How much do the electrons of the neptunium atom repel?

The neptunium atom has 93 electrons and a fixed nucleus, with H = Σᵢ(−½∇ᵢ² − 93/rᵢ) + W (continuum, nonrelativistic, atomic units), where W sums 1/rᵢⱼ over 4278 pairs. Bound ⟨W⟩ and ⟨Σ1/rᵢ⟩ in an exact ground state, of energy E.

Bounds are rounded outwards (lower ones down, upper ones up). The gap and percentages come from the printed numbers.

The Hartree–Fock determinant [Rn] 5f⁶ 7s ⁸F gives E ≤ −26331. So for any number t, a lower bound L on H + tW gives, in the ground state, t⟨W⟩ ≥ L − E ≥ L + 26331. Smearing the 93 electrons to Gaussians of width s lowers their repulsion, and their difference from a screening charge (charges q shaped like exp(−r²/a²)) has a positive Coulomb energy. Dropping that square gives Onsager's inequality W ≥ Σᵢu(rᵢ) − D, with u(r) = maxₛ[Σq erf(r/√(a² + s²))/r − 1/(√(2π)s)] and D = ΣΣqq′/√(π(a² + a′²)). That leaves independent electrons, whose lowest levels we add up. At t = 0, (q, a) = (3.9, 0.023), (15.9, 0.087), (38.6, 0.27), (32.6, 0.91) gives D ≤ 10229.55 (the unrounded sum of self-energies near 264, 1159, 2202, 466 and cross terms near 778, 627, 158, 2441, 640, 1496). At a few radii, with one term for each Gaussian and the smeared electron's self-energy last, adding the terms as rounded:

r | best s | u(r) | screened charge 93 − ru
0.01 | 0.012 | 162 + 203 + 161 + 40 − 33 = 533 | 87.7
0.03 | 0.017 | 112 + 195 + 160 + 40 − 23 = 484 | 78.5
0.1 | 0.035 | 39.0 + 138.1 + 153.1 + 40.2 − 11.4 = 359.0 | 57.1
0.3 | 0.083 | 13.0 + 53.0 + 111.5 + 38.9 − 4.8 = 211.6 | 29.5
1 | 0.30 | 3.90 + 15.90 + 38.58 + 28.04 − 1.33 = 85.09 | 7.9
3 | 1.2 | 1.30 + 5.30 + 12.86 + 10.81 − 0.33 = 29.94 | 3.2
10 | 4.2 | 0.390 + 1.589 + 3.857 + 3.257 − 0.095 = 8.998 | 3.0

Lower bounds on the filled levels of −½∇² − 93/r + u are 1s² −3806.42, 2s² −666.74, 2p⁶ −647.24, 3s² −170.16, 3p⁶ −160.13, 3d¹⁰ −140.94, 4s² −43.69, 4p⁶ −38.95, 4d¹⁰ −30.00, 4f¹⁴ −17.53, 5s² −9.70, 5p⁶ −7.81, 5d¹⁰ −4.44, 6s² −1.60, 6p⁶ −1.15, 5f⁷ −0.62, so E ≥ −16531.86 − 10229.55 ≥ −26762. That gap, 431 or 1.6% of the upper bound's size, gets divided by t, so t can't be small, while a large t distorts the atom.

The ground state's kinetic energy is |E| (virial theorem), so rescaling it gives the sharper 2|E| − t⟨W⟩ ≤ 2√(|E||L|). As |E| − √(|E||L|) grows with |E| here, 26331 may stand for |E|. The table shows both versions.

t | L | ⟨W⟩, plain | ⟨W⟩, rescaled
−1 | −40305 | ≤ 13974 | ≤ 12493
−0.7 | −35518 | ≤ 13125 | ≤ 12145
−0.5 | −32654 | ≤ 12646 | ≤ 11967
−0.3 | −30065 | ≤ 12447 | ≤ 12035
−0.2 | −28883 | ≤ 12760 | ≤ 12465
−0.15 | −28320 | ≤ 13260 | ≤ 13019
−0.07 | −27462 | ≤ 16158 | ≤ 15988
0.07 | −26116 | ≥ 3071 | ≥ 3077
0.15 | −25435 | ≥ 5973 | ≥ 6025
0.2 | −25037 | ≥ 6470 | ≥ 6551
0.3 | −24308 | ≥ 6743 | ≥ 6878
0.5 | −23068 | ≥ 6526 | ≥ 6741
0.7 | −22066 | ≥ 6092 | ≥ 6361

At t = −0.5, with u and D multiplied by 0.5, (q, a) = (2.5, 0.018), (8.9, 0.057), (30.3, 0.15), (51.3, 0.4) gives 0.5D ≤ 7191.84 (the unrounded sum of self-energies near 69.3, 277, 1221, 1312 and cross terms near 210, 283, 181, 948, 638, 2053) and, per electron, the lower bounds 1s² −4017.60, 2s² −831.14, 2p⁶ −820.17, 3s² −290.12, 3p⁶ −283.82, 3d¹⁰ −271.78, 4s² −129.81, 4p⁶ −126.32, 4d¹⁰ −119.64, 4f¹⁴ −110.21, 5s² −70.12, 5p⁶ −68.22, 5d¹⁰ −64.62, 5f¹⁴ −59.68, 5g −53.97, so H + tW ≥ −25461.59 − 7191.84 ≥ −32654. Hence ⟨W⟩ ≤ 2(26331 − √(26331 × 32654))/(−0.5) ≤ 11967.

At t = 0.3, with u and D multiplied by 1.3, (q, a) = (4.4, 0.025), (17.3, 0.097), (35.4, 0.33), (15.2, 1.1) gives 1.3D ≤ 9622.87 (the unrounded sum of self-energies near 402, 1600, 1969, 109 and cross terms near 1115, 690, 89.2, 2612, 349, 687) and, per electron, the lower bounds 1s² −3726.89, 2s² −612.80, 2p⁶ −588.63, 3s² −139.42, 3p⁶ −127.80, 3d¹⁰ −105.65, 4s² −27.35, 4p⁶ −22.49, 4d¹⁰ −13.55, 5s² −3.37, 5p⁶ −1.95, 4f¹⁴ −1.92, 6s² −0.07, 6p⁶ −0.02, 7s² −0.02, 5d⁷ −0.01, 7p⁶ −0.01, 8s² −0.01, so H + tW ≥ −14684.21 − 9622.87 ≥ −24308. Hence ⟨W⟩ ≥ 2(26331 − √(26331 × 24308))/0.3 ≥ 6878.

So 6878 ≤ ⟨W⟩ ≤ 11967, around the determinant's 9849. The width is 52% of that value and 12 times the energy gap, and rescaling removed 11% of the plain interval. The virial theorem also gives 93⟨Σ1/rᵢ⟩ = ⟨W⟩ + 2|E|, so ⟨Σ1/rᵢ⟩ is between (6878 + 52662)/93 ≥ 640 and (11967 + 53524)/93 ≤ 705. The determinant has 2 × 92.4 + 2 × 21.9 + 6 × 22.0 + 2 × 8.7 + 6 × 8.6 + 10 × 8.6 + 2 × 3.9 + 6 × 3.8 + 10 × 3.7 + 14 × 3.5 + 2 × 1.8 + 6 × 1.7 + 10 × 1.5 + 6 × 1.0 + 2 × 0.7 + 6 × 0.6 + 1 × 0.2 ≈ 672, subshell by subshell. The ratio of repulsion to nuclear attraction, ⟨W⟩/(⟨W⟩ + 2|E|), lies between 0.113 and 0.186, where Thomas–Fermi theory has 1/7.